15 + 8 unequal charges on the sphere S² with the Gaussian core exp(−3r²)

23 classical particles lie on the unit sphere in ℝ³: 15 of kind A with charge q = 1 and 8 of kind B with charge q = 2. A pair at chord distance r has the energy qq′ times exp(−3r²). Enclose the lowest total energy E₀.

Bounds are rounded outwards (lower ones down, upper ones up). Unless stated otherwise, gaps come from the printed bounds.

With t = x·y = 1 − r²/2, two unit charges have f(t) = exp(6t − 6). The zonal polynomials of S² are P₁ = t, P₂ = (3t² − 1)/2, P₃ = (5t³ − 3t)/2, P₄ = (35t⁴ − 30t² + 3)/8, … By the addition theorem, Σ_ij z_i z_j P_k(t_ij) ≥ 0 for any weights z.

First take z = q. Then any h = Σ c_k P_k ≤ f with c₁, c₂, … ≥ 0 gives E₀ ≥ [961c₀ − 47h(1)]/2, as Σq = 31 and Σq² = 47. That is the Delsarte–Yudin problem for M = 961/47 ≈ 20.447 equal particles. If their low multipoles vanished, a particle's partners would have Σ t^j = M⟨t^j⟩ − 1, with the uniform average ⟨t^j⟩, that is −1, 5.8156, −1, 3.0894, −1, 1.921, … The best h of degree m touches f at the nodes t of their Gauss or Radau rule, with weights w, and proves 23.5 Σ w f. The table skips some m, and uses the unrounded t and w.
m | t (w) | f(t) | lower bound
1 | −0.051 (19.45) | 0.001821 | 0.8
2 | −1 (4.82), 0.261 (14.63) | 6.144×10⁻⁶, 0.01187 | 4.0
3 | −0.605 (9.56), 0.484 (9.89) | 6.560×10⁻⁵, 0.04515 | 10.50
4 | −1 (2.09), −0.345 (9.7), 0.579 (7.66) | 6.144×10⁻⁶, 0.0003122, 0.08007 | 14.48
5 | −0.799 (5.06), −0.102 (8.29), 0.640 (6.09) | 2.047×10⁻⁵, 0.001340, 0.1152 | 16.75
7 | −0.965 (1.43), −0.619 (5.45), 0.022 (7.11), 0.662 (5.44) | 7.602×10⁻⁶, 6.043×10⁻⁵, 0.002825, 0.1318 | 17.337

A single h touches f at the same t for all pairs, whatever their charges. Instead give pairs of the kinds a and b their own h_ab = c_ab + Σ G_k[a, b] P_k ≤ f. If the matrices G_k are positive semidefinite, each multipole term T_k = ½ Σ_ij q_i q_j G_k[a_i, a_j] P_k(t_ij) is nonnegative, and E is a constant plus Σ_pairs qq′(f − h_ab) + Σ T_k. A certificate of degree 4, checked in interval arithmetic, is
h_AA = 0.05793 + 0.1626 P₁ + 0.1758 P₂ + 0.1329 P₃ + 0.0616 P₄
h_AB = 0.05463 + 0.1433 P₁ + 0.1525 P₂ + 0.1073 P₃ + 0.0434 P₄
h_BB = 0.0502 + 0.1263 P₁ + 0.1323 P₂ + 0.0873 P₃ + 0.0311 P₄
The G_k pass an exact positivity test, with determinants 1.5×10⁻⁶, 2.1×10⁻⁶, 8.9×10⁻⁵, 3.2×10⁻⁵. The constant is qq′c_ab for each pair, less ½q² Σ_k G_k[a, a] for each particle:
E₀ ≥ 105 × 0.05793 + 240 × 0.05463 + 112 × 0.0502 − 7.5 × 0.5329 − 16 × 0.377 = 14.7875.

Semidefinite programs give the best certificates. The middle columns are the dual optimum's nearest shell with at least 0.05 partners, as t (partners), and are uncertified.
degree | A around A | A around B | B around B | lower bound | seconds
1 | −0.023 (14) | −0.051 (15) | −0.079 (7) | 0.8 | 0.09
2 | 0.301 (11) | 0.262 (10.74) | 0.222 (5.61) | 4.1 | 0.1
4 | 0.643 (6.6) | 0.575 (4.49) | 0.516 (3.78) | 14.80 | 0.2
6 | 0.761 (4.37) | 0.633 (3.08) | 0.571 (3.31) | 17.795 | 0.3
8 | 0.769 (4.6) | 0.65 (1.55) | 0.581 (4.14) | 17.974 | 0.5
13 | 0.775 (4.39) | 0.641 (1.61) | 0.585 (4.07) | 17.993 | 0.8
22 | 0.776 (4.34) | 0.642 (1.59) | 0.585 (4.08) | 17.995 | 1.4

The best of 800 numerical descents (point group C1) has its nearest pairs in these ranges (up to four in a row).
pairs | t (partners) | energy of all such pairs
A around A | 0.83 to 0.68 (3.2), 0.49 to −0.2 (5.33), −0.28 to −0.32 (0.4), −0.39 to −0.41 (0.27) | 6.9173
A around B | 0.7 to 0.59 (3.63), 0.34 (0.13), 0.27 to −0.32 (6.88), −0.39 to −0.86 (3.88) | 7.9949
B around B | 0.59 to 0.55 (2.5), −0.01 to −0.15 (1.5), −0.34 to −0.36 (0.75), −0.61 to −0.63 (0.5) | 3.1983
So 17.995 ≤ E₀ ≤ 18.111. Relative to the upper bound, the gap is 4.3% with a single h of degree 7, and with matrices 96% at degree 1, 77% at 2, 18% at 4, 1.7% at 6, 0.76% at 8, 0.65% at 13 and 0.64% at 22.

From unrounded values, the last gap comes from f − h on AB pairs (20%), T₅ (17%), f − h on BB pairs (12%), f − h on AA pairs (9%) and other terms, each no larger (42% in all). In the degree-22 certificate, the top eigenvectors of G₁, G₂, …, times the charges, weight a B 1.79, 1.74, 1.66, 1.5, 1.21, 0.71, −0.02, −0.89 times as much as an A, against the charge ratio 2.